Frustrating spins 1/2 on an 11-site fragment of the face-centred cubic lattice

All 11 sites have spin s = 1/2. H = Σ J Sᵢ·Sⱼ over 19 bonds:
J = 2 on 1–6, 3–7, 4–6, 5–7, 6–10, 7–11
J = 1 on 2–6, 2–7, 6–8, 7–8, 9–10, 9–11
J = x on 1–4, 2–4, 2–5, 2–8, 3–5, 4–8, 5–8
As x rises from 0, bound the first point x* at which the ground state's total spin changes.

Bounds are rounded outwards (lower ones down, upper ones up), and the intercepts and slopes of the states' lines are rounded up. Percentages come from the printed bounds.

Write H = A + xB. For x ≤ 0, Lieb–Mattis applies to the sublattices {1…5,8,10,11} and {6,7,9}, of spins 8×1/2 = 4 and 3×1/2 = 3/2, so S = 5/2. Let E be the lowest energy with S = 5/2, and F that of the other 5 sectors. Certified diagonalization (<0.1 s) gives, at x = 0:
S | multiplets | energy ≥ | slope ⟨B⟩ ≤
1/2 | 132 | −5.636 | −0.249
3/2 | 165 | −6.137 | 1.154
5/2 | 110 | −6.553 | 1.693
7/2 | 44 | −5.333 | 1.700
9/2 | 10 | −0.537 | 1.751
11/2 | 1 | 4.499 | 1.751

Split B into solvable pieces, with S(…) summing spins:
  0.25 S(2,4,8)² ≥ 0.25×(1/2)×(3/2) = 0.1875; likewise S(2,5,8)²
  0.5 S₄·S(1,2) ≥ −0.5×(1/2)×(1 + 1) = −0.5; likewise S₄·S(1,8), S₅·S(2,3) and S₅·S(3,8)
Pairs in several pieces get their full J: 2×0.5 = 1 on 1–4, 2–4, 2–8 (and pairs equivalent by symmetry). Subtract the squares' s(s+1) terms, 1.5×0.75 = 1.125. So B ≥ 2×0.1875 − 4×0.5 − 1.125 = −2.75. By Weyl, F ≥ −6.137 − 2.75x while E's state at x = 0 gives E ≤ −6.552 + 1.693x, so x* ≥ 0.415/4.443 ≥ 0.0934.

E and F are concave, so they lie above their chords and below their states' lines ⟨A⟩ + x⟨B⟩. The spin holds while one of E's lines is under F's chords, and has changed once one of F's lines is under E's chords. A coarse scan first finds the spin changed at x = 0.5, so start there.
x = 0.5: E ≥ −5.712 with line −6.545 + 1.669x, and F ≥ −5.922 (S = 3/2) with line −5.796 − 0.249x.
  −6.545 + 1.669x minus F's chord is −0.408 at 0 and 0.2115 at 0.5, so x* ≥ 0.5×0.408/0.6195 ≥ 0.329.
  −5.796 − 0.249x minus E's chord is 0.757 at 0 and −0.2085 at 0.5, so x* ≤ 0.5×0.757/0.9655 ≤ 0.393.
x = 0.35: E ≥ −5.963 with line −6.55 + 1.679x, and F ≥ −5.885 (S = 3/2) with line −5.796 − 0.249x.
  [0, 0.35] is safe: at worst, at 0.35, −5.962 < −5.885.
  −6.55 + 1.679x minus F's chord is −0.07735 at 0.35 and 0.2115 at 0.5, so x* ≥ 0.35 + 0.15×0.07735/0.28885 ≥ 0.3901.
  −5.796 − 0.249x minus E's chord is 0.07985 at 0.35 and −0.2085 at 0.5, so x* ≤ 0.35 + 0.15×0.07985/0.28835 ≤ 0.3916.
x = 0.392: E ≥ −5.8922 with line −6.5491 + 1.6762x, and F ≥ −5.8948 (S = 3/2) with line −5.7967 − 0.2499x.
  −6.5491 + 1.6762x minus F's chord is −0.07743 at 0.35 and 0.0027704 at 0.392, so x* ≥ 0.35 + 0.042×0.07743/0.0802004 ≥ 0.3905.
  −5.7967 − 0.2499x minus E's chord is 0.078835 at 0.35 and −0.0024608 at 0.392, so x* ≤ 0.35 + 0.042×0.078835/0.0812958 ≤ 0.3908.

So 0.3905 ≤ x* ≤ 0.3908. The width is 0.077% of the lower end, and Weyl's bound reached 24% of that end. To first order in x, S = 1/2 would cross at (−5.636 + 6.553)/(1.693 + 0.249) ≈ 0.472. Classical spins start to cant near 0.423. Further diagonalization finds a ground state with S = 3/2 at x = 0.392 and 0.5; S = 1/2 at x = 1, 1.5, 2, 3, 5 and 10.